The 5fφ level of LiHe⁴⁺ at R = 4 bohr

An electron in ℝ³ has H = −½Δ − 3/r_A − 2/r_B in atomic units, with A and B fixed 4 apart. In ξ = (r_A+r_B)/4 and η = (r_B−r_A)/4, 5fφ has axial angular momentum m = 3, one node in ξ and no node in η. We enclose the 5fφ eigenvalue E.

Bounds are rounded outwards (lower ones down, upper ones up). Gaps and percentages come from the printed numbers, unless stated otherwise.

At R = 0 the level is the 5f state of charge 5, at −1/2. At large R, 5fφ becomes A's n = 5 parabolic state with n₁ = 1, n₂ = 0, at −9/50.

With E = −(1/8)p², 2r_Ar_B(H−E) splits into
X = −∂(ξ²−1)∂ + 9/(ξ²−1) + p²(ξ²−1) − 20ξ on ξ > 1 and Y = −∂(1−η²)∂ + 9/(1−η²) + p²(1−η²) − 4η on |η| < 1.
Let α be X's second eigenvalue, and β Y's lowest. Both grow with p, and they cancel at the p of 5fφ. So any p and λ with α ≥ λ ≥ −β prove E ≥ −(1/8)p², and the reverse inequalities prove the reverse.

For a lower bound take p = 1.85 and λ = −14.75, and put ν = 20/2p = 200/37 and x = 3.7(ξ−1). Expand in Laguerre functions, f = x^(3/2) e^(−x/2) Σ cₖLₖ⁽³⁾(x), whose squared norms go as the binomials C(k+3,3). X is the diagonal 7.4(k+2) − ν(ν−1) − 20, plus D†D with D = x d/dx + x/2 − 163/37, minus 16.65/(x+7.4). D†D is a sum of squares that link neighbouring k. The last term is −9/4 plus more squares, since f²x/(x+7.4) is the minimum of (f−d)² + xd²/7.4 over a second series d with coefficients dₖ. Dropping the squares that reach k ≥ 3 can only lower X + 14.75. It leaves a diagonal tail ≥ 5.68 and this form, exact in the proof and rounded here:
−16.51c₀² − 36.45c₁² − 17.13c₂² + (2.905c₀ + 4c₁)² + 4(1.905c₁ + 5c₂)² + 2.25(c₀ − d₀)² + 9(c₁ − d₁)² + 22.5(c₂ − d₂)² + 1.216(d₀ − d₁)² + 6.081(d₁ − d₂)².
Gaussian elimination, here and below on the exact form, gives the pivots 3.47 (d₀), −7.28 (c₀), 16.0 (d₁), 15.0 (c₁), 25.2 (d₂), 2.42 (c₂). Each negative one counts an eigenvalue under λ, and with one negative pivot, α ≥ −14.75.

On series Σ (2l+1)uₗPₗ⁽³⁾(η) of associated Legendre functions, Y − 14.75 has the form Σ C(l+3,6)[(2l+1)(l²+l−18.75)uₗ² + 4(l+4)(uₗ−uₗ₊₁)² + 3.4225(l+4)(l+5)(uₗ−uₗ₊₂)²/(2l+3)]. Dropping the squares that reach l ≥ 7 leaves a tail ≥ 37.25 and this symmetric 4×4 band matrix:
l | diagonal | to l+1 | to l+2 | pivot
3 | 2.046 | −28 | −21.30 | 2.05
4 | 487.6 | −224 | −156.8 | 104
5 | 4718 | −1008 | – | 1949
6 | 26554 | – | – | 24686
With no negative pivot, β ≥ 14.75 and E ≥ −(1/8)(1.85)² ≥ −0.4279.

For an upper bound keep every square, but set the coefficients with k ≥ 3 or l ≥ 7 to zero, which can only raise α and β. At p = 1.84, λ = −14.77 and ν = 125/23, X + 14.77 gives
−16.86c₀² − 38.01c₁² − 21.42c₂² + (2.935c₀ + 4c₁)² + 4(1.935c₁ + 5c₂)² + 10(0.9348c₂)² + 2.25(c₀ − d₀)² + 9(c₁ − d₁)² + 22.5(c₂ − d₂)² + 1.223(d₀ − d₁)² + 6.114(d₁ − d₂)² + 18.34d₂²,
with pivots 3.47 (d₀), −7.46 (c₀), 16.0 (d₁), 13.9 (c₁), 43.5 (d₂), −1.15 (c₂), so α < −14.77. Y − 14.77 gives Σ C(l+3,6)[(2l+1)(l²+l−18.77)uₗ² + 4(l+4)(uₗ−uₗ₊₁)² + 3.3856(l+4)(l+5)(uₗ−uₗ₊₂)²/(2l+3)], which is about −927 at (u₃, u₄, u₅, u₆) = (100, 6, 1, 0). So β < 14.77 and E < −0.4232.

Keeping N Laguerre and L Legendre terms, and tuning p, gives these bounds on E. The spreads are the distances between the two bounds on α, and on β, at the true p.
N | L | α spread | β spread | lower | upper | gap/(−E) | time
0 | 0 | – | – | −0.689 | none | – | 7 ms
3 | 2 | 0.2 | 3 | −0.478 | −0.423 | 13% | 7 ms
3 | 4 | 0.2 | 0.005 | −0.4269 | −0.4238 | 0.73% | 7 ms
4 | 4 | 4×10⁻⁵ | 0.005 | −0.425441 | −0.425374 | 0.016% | 8 ms
4 | 6 | 4×10⁻⁵ | 2×10⁻⁶ | −0.42537594 | −0.42537540 | 0.00013% | 7 ms
5 | 6 | 6×10⁻⁷ | 2×10⁻⁶ | −0.425375678 | −0.425375646 | 7.5×10⁻⁶% | 8 ms
The first row, with no squares, solves 12p + 10/p − 100/p² = 14.25. With long cuts but one whole group of squares omitted, the bound is −0.530 without D†D (25% too low), −0.481 without 4(1−η) (13% too low), −0.475 without p²(1−η²) (12% too low) and −0.439 without the differences of the dₖ (3.2% too low).

Uncertified, the eigenfunctions of X and Y for 5fφ have ⟨ξ⟩ = 2.755, ⟨ξ²⟩ = 9.236, ⟨η⟩ = 0.124 and ⟨η²⟩ = 0.128. So ⟨1/r_A⟩ = (1/2)(2.755 + 0.124)/(9.236 − 0.128) = 0.158, ⟨1/r_B⟩ = (1/2)(2.755 − 0.124)/(9.236 − 0.128) = 0.144. Their unrounded values give ⟨−½Δ⟩ = 0.338 and, by the virial theorem, dE/dR = 0.022.

Stretching LiHe⁴⁺ in 5fφ, cuts that reach a gap of 0.01% before rounding give:
R | p | N | L | E
2 | 0.97 | 4 | 4 | [−0.47134, −0.47131]
4 | 1.8 | 4 | 5 | [−0.42538, −0.42537]
6 | 2.6 | 4 | 5 | [−0.38562, −0.38559]
10 | 4.1 | 4 | 7 | [−0.32951, −0.32949]
15 | 5.7 | 4 | 9 | [−0.28935, −0.28933]
30 | 10 | 4 | 12 | [−0.24039, −0.24037]